Quenched free energy of a disordered Blume–Capel chain

An infinite chain has spins σ = 0, ±1. A step adds a spin, with weight x^(1 + σσ′) for its bond, times u if it is ±1 or v if it is 0. Steps are independently of type A with (u, v) = (1, 4) or B with (u, v) = (4, 1), with probabilities 3/4 and 1/4, and x = 2 throughout. Bound γ = lim ⟨ln Z⟩/N = −βf per step.

Bounds are rounded outwards (lower ones down, upper ones up), as are the least and greatest ratios below. Gaps come from the printed numbers.

The state is the last spin, ±1 or 0. From the old state (row) to the new (column), the transfer matrices are A = [5 8; 4 8] and B = [20 2; 16 2].

By Jensen, averaging Z itself bounds γ from above: (3/4)A + (1/4)B = [35 26; 28 26]/4 has the characteristic polynomial 8λ² − 122λ + 91 and top eigenvalue (61 + √2993)/8 ≈ 14.4635, so γ ≤ 2.6717. Multiplying each type's matrix by some c > 0 only adds ⟨ln c⟩ to γ, but can improve this annealed bound (Morita). Annealing shifts the types' frequencies to 0.635 and 0.365, and c = (5, 3) counters that. It gives [135 126; 108 126]/4, with eigenvalue (261 + 9√673)/8 ≈ 61.8100, and subtracting (3/4) ln 5 + (1/4) ln 3 leaves γ ≤ 2.6424. Such weights on runs of 2, 3 and 4 steps give 2.6422342, 2.6422341 and 2.6422341. From below, ln Z is convex in the entries' logarithms, so each entry may be replaced by its geometric mean: [7.07107 5.65685; 5.65685 5.65685] has eigenvalue 12.0648, and γ ≥ 2.4902.

End the product of matrices with the column e = (1, 1), which doesn't change γ. A step M after the k steps W multiplies Z by a weighted mean of the ratios of WMe's components to We's, whatever came earlier. So the mean logarithms of the least and greatest ratio bound γ.
k = 0: Ae = (13, 12): 12 to 13; Be = (22, 18): 18 to 22. So (3/4) ln 12 + (1/4) ln 18 ≤ γ ≤ (3/4) ln 13 + (1/4) ln 22, or 2.586 ≤ γ ≤ 2.697.
k = 1: AAe = (161, 148): 37/3 to 161/13; ABe = (254, 232): 58/3 to 254/13; BAe = (284, 232): 116/9 to 142/11; BBe = (476, 388): 194/9 to 238/11. So (9/16) ln(37/3) + (3/16) ln(58/3) + (3/16) ln(116/9) + (1/16) ln(194/9) ≤ γ ≤ (9/16) ln(161/13) + (3/16) ln(254/13) + (3/16) ln(142/11) + (1/16) ln(238/11), or 2.6397 ≤ γ ≤ 2.6446.
k = 2: AAAe = (1989, 1828): 457/37 to 12.355; AABe = (3126, 2872): 718/37 to 19.417; ABAe = (3276, 2992): 374/29 to 12.898; ABBe = (5484, 5008): 626/29 to 21.591; BAAe = (3516, 2872): 359/29 to 879/71; BABe = (5544, 4528): 566/29 to 1386/71; BBAe = (6144, 5008): 1252/97 to 12.908; BBBe = (10296, 8392): 2098/97 to 21.631. The unrounded ratios give 2.64212 ≤ γ ≤ 2.64234.
k = 3: AAAAe = (24569, 22580): 12.352 to 12.353; AAABe = (38606, 35480): 19.409 to 19.410; AABAe = (40316, 37040): 12.896 to 12.897; AABBe = (67484, 62000): 21.587 to 21.588; ABAAe = (40556, 37040): 12.379 to 12.380; ABABe = (63944, 58400): 19.518 to 19.519; ABBAe = (70784, 64640): 12.907 to 12.908; ABBBe = (118616, 108320): 21.629 to 21.630; BAAAe = (43436, 35480): 12.353 to 12.354; BAABe = (68264, 55760): 19.415 to 19.416; BABAe = (71504, 58400): 12.897 to 12.898; BABBe = (119696, 97760): 21.590 to 21.591; BBAAe = (76064, 62000): 12.380 to 12.381; BBABe = (119936, 97760): 19.520 to 937/48; BBBAe = (132896, 108320): 12.907 to 12.908; BBBBe = (222704, 181520): 21.630 to 21.631. The unrounded ratios give 2.6422291 ≤ γ ≤ 2.6422386.

Gaps are relative to the plain annealed bound's excess over the last row's midpoint, 0.0295.
k | sequences | γ ≥ | γ ≤ | gap | time
3 | 16 | 2.6422291 | 2.6422386 | 0.032% | <0.01 s
4 | 32 | 2.64223380 | 2.64223422 | 0.0014% | <0.01 s
5 | 64 | 2.642234004 | 2.642234023 | 6.4×10⁻⁵% | <0.01 s

The periodic chain AABA = [15308 25008; 14064 22976] grows at 2.6382 per step, below γ. Long pure stretches, with eigenvalues (13 + √137)/2 and 11 + √113, give 2.6539, above γ.